Is there a bond in the 7hσ state of BeHe⁵⁺?

An electron in ℝ³ has H = −½Δ − 4/r_A − 2/r_B in atomic units, with A and B fixed R apart. In ξ = (r_A+r_B)/R and η = (r_B−r_A)/R, the level that becomes 7h in the united atom, 7hσ, has axial angular momentum m = 0, one node in ξ and 5 nodes in η. With its energy E(R), does W = E + 8/R have a well, or dip under its limit at infinite R?

Bounds are rounded outwards (lower ones down, upper ones up), with distances after "good to" rounded up. The percentage and the limit on t come from the printed numbers, and are rounded down.

The levels 2sσ, 3pσ, … differ only in η nodes and never cross. At large R the first 5 go to A's n = 2 to 5 and B's n = 2, so 7hσ ends at −2/9 on B (in a tie B's state is lower, as it feels the larger neighbour), with n = 3 and parabolic numbers n₁ = 1, n₂ = 1. There W ≈ −2/9 + 4/R + 36/R³ (uncertified), which repels at long range through the charges 4 and 1 of the fragments.

With E = −2p²/R², 2r_Ar_B(H−E) is the sum of X = −∂(ξ²−1)∂ + p²(ξ²−1) − 6Rξ on ξ > 1 and Y = −∂(1−η²)∂ + p²(1−η²) − 2Rη on |η| < 1. X's second eigenvalue α and Y's sixth β grow with p and cancel at the level, so 7hσ lies above a trial energy exactly when α + β > 0 there. On Laguerre and Legendre series, X and Y are diagonal plus a sum of squares. Dropping the squares beyond a cut gives exact floors under α and β, and zeroing the coefficients beyond it gives ceilings. At R = 103, cuts at N Laguerre and L Legendre terms give:
N | L | W ≥ | W ≤ | above −2/9?
3 | 15 | −0.9892 | −0.1336 | undecided
3 | 17 | −0.8136 | −0.1643 | undecided
3 | 19 | −0.4927 | −0.1816 | undecided
3 | 21 | −0.4625 | −0.1830 | undecided
3 | 24 | −0.2305 | −0.1833 | undecided
3 | 27 | −0.1837 | −0.1833 | yes

By the virial theorem the product RE falls as R grows, with slope −⟨−½Δ⟩. So a floor under E at R keeps W ≥ −2/9 inwards as far as (RE + 8)/(−2/9). From R = 120:
E(120) ≥ −0.256, so RW ≥ 120×(−0.256) + 8 = −22.72, good to 103.
E(103) ≥ −0.262, so RW ≥ 103×(−0.262) + 8 = −18.986, good to 86.
E(86) ≥ −0.269, so RW ≥ 86×(−0.269) + 8 = −15.134, good to 69.
E(69) ≥ −0.281, so RW ≥ 69×(−0.281) + 8 = −11.389, good to 52.
E(52) ≥ −0.3, so RW ≥ 52×(−0.3) + 8 = −7.6, good to 35.
E(35) ≥ −0.337, so RW ≥ 35×(−0.337) + 8 = −3.795, good to 18.
E(18) ≥ −0.444, so RW ≥ 18×(−0.444) + 8 = 0.008, which isn't negative.
These 7 steps (90 ms) prove W ≥ −2/9 for all R ≤ 120. They exclude neither a well above −2/9 nor one beyond 120. The 4/R alone would allow steps of 4/(2/9) ≈ 18; the first is 17, and the shortest but the last 17.

At R = 103, E ≤ −0.26103 lies at least 0.0388 under −2/9, which is at least 49.9% of the repulsion 8/103. Multiplying both charges by t and dividing R by t multiplies E by t² and the repulsion by t³, so 7hσ would dip under its limit for t < 0.499.